Critical couplings of the well e^(−r) − r²e^(−3r), from Birman–Schwinger traces

In the continuum in three dimensions, H = −∇² − g v(r) (ħ = 1, mass ½), with v(r) = e^(−r) − r²e^(−3r). Bound states with ℓ = 0 appear at couplings g₁ < g₂ < …. Bound the first two from the sums Tₙ = Σⱼ gⱼ⁻ⁿ, then repeat for v multiplied by e^(−r) and for v multiplied by r.

Bounds are rounded outwards (lower ones down, upper ones up). Percentages come from the printed numbers.

At zero energy the reduced radial function obeys f″ = −g v f. Starting from f(∞) = 1, it is regular when the Jost function D(g) = f(0) vanishes. In f = Σ(−g)ⁿfₙ, with f₀ = 1, each fₙ₊₁ is v fₙ integrated twice from infinity. With D = Σ(−g)ⁿdₙ:

v f₀ = e^(−r) − r²e^(−3r)
f₁ = e^(−r) − (2/27 + 4r/27 + r²/9)e^(−3r)
d₁ = 1 − 2/27 = 25/27 ≈ 0.9259259
v f₁ = e^(−2r) − (2/27 + 4r/27 + 10r²/9)e^(−4r) + (2r²/27 + 4r³/27 + r⁴/9)e^(−6r)
f₂ = e^(−2r)/4 − (61/1728 + 17r/216 + 5r²/72)e^(−4r) + (19/17496 + 7r/1458 + r²/108 + 2r³/243 + r⁴/324)e^(−6r)
d₂ = 1/4 − 61/1728 + 19/17496 = 30203/139968 ≈ 0.2157850
d₃ ≈ 0.02239281, d₄ ≈ 0.001308079, d₅ ≈ 0.00004891966

Decimals are shown rounded, and later steps use unrounded values. D is the determinant Π(1 − g/gⱼ) of a positive kernel, so T₁ = d₁, T₂ = d₁T₁ − 2d₂, and so on by Newton's identities:

T₂ = 625/729 − 30203/69984 = 29797/69984 ≈ 0.4257687
T₃ ≈ 0.39423032 − 0.19980096 + 0.06717843 ≈ 0.2616078
T₄ ≈ 0.2422294 − 0.0918745 + 0.0207341 − 0.0052323 ≈ 0.1658567
T₅ ≈ 0.1056875

Positivity means Tₙ^(−1/n) < g₁ < Tₙ₋₁/Tₙ. By Bonferroni's inequalities, the first zero of D cut off at order n is a lower bound for odd n and an upper one for even n. A validated node count gives 1.5675379 < g₁ < 1.5675380, and brackets give each printed bound's relative error, from the middle of that interval.

n | Tₙ^(−1/n) | Tₙ₋₁/Tₙ | zero at order n
1 | 1.08 (31%) | none | 1.08 (31%)
2 | 1.532 (2.3%) | 2.18 (39%) | none
3 | 1.5635 (0.26%) | 1.628 (3.9%) | 1.549 (1.2%)
4 | 1.56699 (0.035%) | 1.5774 (0.63%) | 1.5687 (0.074%)
5 | 1.567455 (0.0053%) | 1.5694 (0.12%) | 1.567491 (0.0030%)

Four traces also define a 2×2 Ritz problem, (T₁ − gT₂)(T₃ − gT₄) = (T₂ − gT₃)², or g² − 19.36982g + 27.98517 = 0. Its roots G₁ ≈ 1.57243 and G₂ ≈ 17.797 give g₁ ≤ 1.5725, 2.0 times closer than T₃/T₄, and g₂ ≤ 17.80. Taking G₂⁻⁴ ≈ 9.97×10⁻⁶ out of T₄ raises that trace's bound from 1.566991 to g₁ ≥ 1.567015, which removes 4.4% of its error. Taking G₁⁻² ≈ 0.40444 out of T₂ gives g₂ ≥ 6.84, which is 16% below the node count's g₂ ≈ 8.1731.

For v multiplied by e^(−r):
v f₀ = e^(−2r) − r²e^(−4r)
f₁ = e^(−2r)/4 − (3/128 + r/16 + r²/16)e^(−4r)
d₁ = 1/4 − 3/128 = 29/128 = 0.2265625
v f₁ = e^(−4r)/4 − (3/128 + r/16 + 5r²/16)e^(−6r) + (3r²/128 + r³/16 + r⁴/16)e^(−8r)
f₂ = e^(−4r)/64 − (37/13824 + 13r/1728 + 5r²/576)e^(−6r) + (57/524288 + 21r/32768 + 27r²/16384 + r³/512 + r⁴/1024)e^(−8r)
d₂ = 1/64 − 37/13824 + 57/524288 = 184835/14155776 ≈ 0.01305721
d₃ ≈ 0.0003354028, d₄ ≈ 4.849715×10⁻⁶
T₂ = 841/16384 − 184835/7077888 = 178477/7077888 ≈ 0.02521614
T₃ = 5175833/905969664 − 5360215/1811939328 + 51277182137/50960793600000 ≈ 0.003760965
T₄ ≈ 0.00085209355 − 0.00032925252 + 0.00007598970 − 0.00001939886 ≈ 0.0005794319
Then g² − 78.16850g + 463.8558 = 0, so 6.4454 ≤ g₁ ≤ 6.470 and, from T₂, 27.4 ≤ g₂ ≤ 71.7.

For v multiplied by r:
v f₀ = r e^(−r) − r³e^(−3r)
f₁ = (2 + r)e^(−r) − (8/81 + 2r/9 + 2r²/9 + r³/9)e^(−3r)
d₁ = 2 − 8/81 = 154/81 ≈ 1.901235
v f₁ = (2r + r²)e^(−2r) − (8r/81 + 2r²/9 + 20r³/9 + 10r⁴/9)e^(−4r) + (8r³/81 + 2r⁴/9 + 2r⁵/9 + r⁶/9)e^(−6r)
f₂ = (7/8 + r + r²/4)e^(−2r) − (1927/20736 + 727r/2592 + 109r²/288 + 5r³/18 + 5r⁴/72)e^(−4r) + (187/104976 + 19r/2187 + 13r²/648 + 41r³/1458 + 47r⁴/1944 + r⁵/81 + r⁶/324)e^(−6r)
d₂ = 7/8 − 1927/20736 + 187/104976 = 1316569/1679616 ≈ 0.7838512
d₃ ≈ 0.1381900, d₄ ≈ 0.01346245
T₂ = 23716/6561 − 1316569/839808 = 1719079/839808 ≈ 2.046991
T₃ ≈ 3.891809 − 1.490285 + 0.4145699 ≈ 2.816094
T₄ ≈ 5.354055 − 1.604536 + 0.2627315 − 0.05384979 ≈ 3.958401
Then g² − 10.21512g + 6.750138 = 0, so 0.708962 ≤ g₁ ≤ 0.7102 and, from T₂, 3.94 ≤ g₂ ≤ 9.51.

In these two cases node counts give g₁ ≈ 6.4479 and 0.709059, and g₂ ≈ 32.821 and 4.6060, so g₂/g₁ goes from 5.21 to 5.09 and 6.50. Bargmann's 1/T₁ now falls short of g₁ by 32% and 26%, and T₂^(−1/2) by 2.3% and 1.4%.